Ground state of 3 logarithmic charges on the half-line x > −1 beside 2 fixed charges

3 classical unit charges move on the half-line x > −1, with the pair energy −ln|x − x′|. Each also has the energy U(x) = x − 2 ln|x + 1| − (3/2) ln|x|, from a uniform field, a charge 2 fixed at −1 and a charge 3/2 fixed at 0. Find the lowest energy E₀, and how many charges lie on each side of 0.

Bounds, including the cost of any other n, are rounded outwards (lower ones down, upper ones up). Gaps come from the printed bounds.

With the order fixed, and the number n of charges left of 0, every term is convex, so the energy lies above its tangent plane and a stationary point is that sector's minimum. Following Stieltjes, let y = Π(x − x_i). The force on x_i from the other mobile charges is y″/(2y′), and must equal U′ = 1 − 2/(x + 1) − (3/2)/x. So (x² + x)y″ + (−2x² + 5x + 3)y′ vanishes at all 3 zeros of y, and is a multiple of y. The leading power fixes the factor as −6x + λ, with λ still free.

Moving −6xy to the left leaves a tridiagonal eigenvalue problem for λ:
1 ↦ 6x
x ↦ 4x² + 5x + 3
x² ↦ 2x³ + 12x² + 8x
x³ ↦ 21x³ + 15x²
The leading minors of λ minus this matrix, by the three-term recursion, are
λ
λ² − 5λ − 18
λ³ − 17λ² + 10λ + 216
λ⁴ − 38λ³ + 337λ² + 156λ − 3996

The last has 4 real roots. Each gives a y with a different n, as isolating its zeros in interval arithmetic shows, so every sector is covered. Σx and E use the unrounded zeros.
λ | Σx | zeros | n | E, at least
−3.105 | 12.053 | 1.627, 3.674, 6.752 | 0 | −6.080190
4.122 | 8.439 | −0.531, 2.91, 6.06 | 1 | −4.3069
13.038 | 3.981 | −0.678, −0.325, 4.985 | 2 | 0.9528
23.945 | −1.473 | −0.764, −0.493, −0.215 | 3 | 10.2142
Each sector attains its E, so −6.080190 ≤ E₀ ≤ −6.080189, with n = 0. Any other n costs at least 1.7 more. For n = 0, y ≈ x³ − 12.05x² + 41.76x − 40.35.

Cluster bounds, for comparison. Averaging over all subsets of m charges, E is 6/(m(m − 1)) times the mean energy of a subset in the weaker field tU, with t = (m − 1)/2. The same equation gives a subset's minimum. The last column is the gap per pair, relative to the unit coupling.
m | t | best positions | minimum | factor | lower bound | gap
2 | 1/2 | 1.907, 6.124 | −2.29753 | 3 | −6.893 | 27%